Sturmian bounds for LiH₅⁷⁺ as a piece of the triangular lattice

Nuclei 1–6, of charges 1, 1, 1, 1, 1, 3, are fixed in the xy plane at (0,1), (1,0), (1,2), (3,2), (4,1) and (5,2), with x in units of 0.3 and y in units of 0.3√3. An electron in ℝ³, at distances r₁, …, r₆ from them, has H = −½Δ − 1/r₁ − … − 1/r₅ − 3/r₆ in atomic units. We enclose its ground energy E.

Bounds are rounded outwards (lower ones down, upper ones up), and the ratios Mv/v up for E's lower bound and down for its upper one. Gaps and percentages of −E come from the printed bounds.

The point group is Cs, and no two sites are equivalent. The table gives the distances Rᵢⱼ, the potential of the other charges Zⱼ, and ⟨H⟩ (rounded up) in each nucleus's own 1s orbital. Distances, overlaps and matrices are shown rounded, but used unrounded.
site | to 1 | to 2 | to 3 | to 4 | to 5 | to 6 | Σ Zⱼ/Rᵢⱼ | 1s energy
1 | 0 | 0.6 | 0.6 | 1.04 | 1.2 | 1.59 | 7.02 | −5.29
2 | 0.6 | 0 | 1.04 | 1.2 | 1.04 | 1.59 | 6.31 | −5.14
3 | 0.6 | 1.04 | 0 | 0.6 | 1.04 | 1.2 | 7.76 | −5.66
4 | 1.04 | 1.2 | 0.6 | 0 | 0.6 | 0.6 | 10.1 | −6.20
5 | 1.2 | 1.04 | 1.04 | 0.6 | 0 | 0.6 | 9.42 | −6.05
6 | 1.59 | 1.59 | 1.2 | 0.6 | 0.6 | 0 | 5.43 | −9.66
Site 6 gives E ≤ −9.66, and merging all 8 units of charge gives E ≥ −32.

In the inner product of −½Δ + k²/2, k/rᵢ = Σₙ Pᵢₙ/n, where Pᵢₙ projects on the n² Sturmians of shell n about site i (hydrogen orbitals, all with exponent k). So H ≥ −k²/2 exactly when K = Σ ZᵢPᵢₙ/n is at most k (Birman–Schwinger). Past shell N, replacing 1/n by 1/(N+1) raises K and gives a lower bound on E, while replacing it by 0 gives an upper bound. As Σₙ Pᵢₙ = 1, either leaves a finite matrix.

For N = 1, K ≤ 4 + ½Σ ZᵢPᵢ₁, and that sum's nonzero eigenvalues are those of Mᵢⱼ = S(Rᵢⱼ)Zⱼ, with the overlap S(R) = (1+kR)e^(−kR). For a positive v, the top one lies between the least and greatest (Mv)ᵢ/vᵢ (Collatz–Wielandt). At k = 5.6, S(0.6) = 0.151, S(1.04) = 0.020, S(1.2) = 0.0093 and S(1.59) = 0.0014. Here are M and a v:
M | 1 | 2 | 3 | 4 | 5 | 6 | v | Mv/v
1 | 1 | 0.151 | 0.151 | 0.020 | 0.009 | 0.004 | 1 | 1.341
2 | 0.151 | 1 | 0.020 | 0.009 | 0.020 | 0.004 | 1 | 1.210
3 | 0.151 | 0.020 | 1 | 0.151 | 0.020 | 0.028 | 1 | 1.400
4 | 0.020 | 0.009 | 0.151 | 1 | 0.151 | 0.454 | 1 | 2.242
5 | 0.009 | 0.020 | 0.020 | 0.151 | 1 | 0.454 | 1 | 2.110
6 | 0.001 | 0.001 | 0.009 | 0.151 | 0.151 | 3 | 2 | 3.158
So K ≤ 4 + 3.158/2 ≤ 5.6, and E ≥ −15.68.
For the upper bound, K ≥ Σ ZᵢPᵢ₁. At k = 3.4, S(0.6) = 0.395, S(1.04) = 0.132, S(1.2) = 0.086 and S(1.59) = 0.029. Here are M and a v:
M | 1 | 2 | 3 | 4 | 5 | 6 | v | Mv/v
1 | 1 | 0.395 | 0.395 | 0.132 | 0.086 | 0.087 | 0 | –
2 | 0.395 | 1 | 0.132 | 0.086 | 0.132 | 0.087 | 0 | –
3 | 0.395 | 0.132 | 1 | 0.395 | 0.132 | 0.258 | 1 | 4.129
4 | 0.132 | 0.086 | 0.395 | 1 | 0.395 | 1.186 | 3 | 3.898
5 | 0.086 | 0.132 | 0.132 | 0.395 | 1 | 1.186 | 3 | 3.811
6 | 0.029 | 0.029 | 0.086 | 0.395 | 0.395 | 3 | 6 | 3.409
So K reaches 3.409 ≥ 3.4, and E ≤ −5.78.

More shells, with k tuned, give these bounds in interval arithmetic. Only functions invariant under Cs are needed, as the ground state is positive.
N | functions | tail 8/(N+1) | lower | upper | gap/(−E) | time
1 | 6 | 4 | −15.4 | −6.0 | 92% | 30 ms
2 | 24 | 8/3 | −12.0 | −7.9 | 40% | 20 ms
3 | 60 | 2 | −10.9 | −9.0 | 19% | 30 ms
4 | 120 | 8/5 | −10.51 | −9.62 | 8.7% | 30 ms
6 | 336 | 8/7 | −10.32 | −10.03 | 2.8% | 90 ms
8 | 720 | 8/9 | −10.27 | −10.13 | 1.4% | 0.4 s
11 | 1716 | 2/3 | −10.236 | −10.183 | 0.52% | 2.6 s
From N = 6 to 11 the gap falls like N^−2.8. The upper bound passes site 6's −9.66 by N = 6. An uncertified Ritz calculation in 303 Gaussians gives −10.216.

A cut only misprices the weight beyond it. Here, uncertified, are the N = 11 trial state's weights ⟨Pᵢₙ⟩ in percent, the Gaussians' ⟨1/rᵢ⟩ = −∂E/∂Zᵢ, and the same derivative of the N = 2 lower bound.
site | n=1 | 2 | 3 | 4 | 5 | 6 | n>6 | ⟨1/rᵢ⟩ | at N=2
1 | 0.8 | 4.6 | 15.1 | 26.5 | 22.5 | 10.2 | 20.3 | 0.751 | 1.43
2 | 0.5 | 3.8 | 14.7 | 27.3 | 23.0 | 10.3 | 20.4 | 0.737 | 1.42
3 | 3.5 | 15.0 | 30.1 | 25.9 | 9.9 | 5.1 | 10.5 | 1.02 | 1.47
4 | 31.2 | 43.1 | 16.9 | 3.2 | 1.7 | 1.1 | 2.8 | 1.96 | 2.05
5 | 26.4 | 46.1 | 18.4 | 3.4 | 1.8 | 1.1 | 2.8 | 1.87 | 2.03
6 | 73.9 | 20.7 | 4.4 | 0.6 | 0.1 | 0.1 | 0.2 | 2.86 | 4.12
So ⟨−½Δ⟩ ≈ −10.22 + 0.751 + 0.737 + 1.02 + 1.96 + 1.87 + 3×2.86 ≈ 4.7. Cutting only some sites from 8 shells to 2 drops the lower bound from −10.27 to −10.69 for {1} (4.1% of −E), −10.69 for {2} (4.1%), −10.53 for {3} (2.6%), −10.33 for {4} (0.59%), −10.33 for {5} (0.59%) and −10.28 for {6} (0.098%).

Taking one nucleus away, with the others fixed, releases its repulsion less the rise in E:
removed | N | new E | repulsion lost | net energy released
1 | 10 | [−9.501, −9.449] | [7.018, 7.019] | [6.23, 6.34]
2 | 10 | [−9.511, −9.459] | [6.314, 6.315] | [5.53, 5.65]
3 | 12 | [−9.248, −9.208] | [7.757, 7.758] | [6.729, 6.823]
4 | 10 | [−8.416, −8.338] | [10.128, 10.129] | [8.23, 8.37]
5 | 10 | [−8.487, −8.414] | [9.424, 9.425] | [7.60, 7.73]
6 | 12 | [−5.2387, −5.2364] | [16.279, 16.280] | [11.279, 11.336]
Losing nucleus 6 provably releases most among these.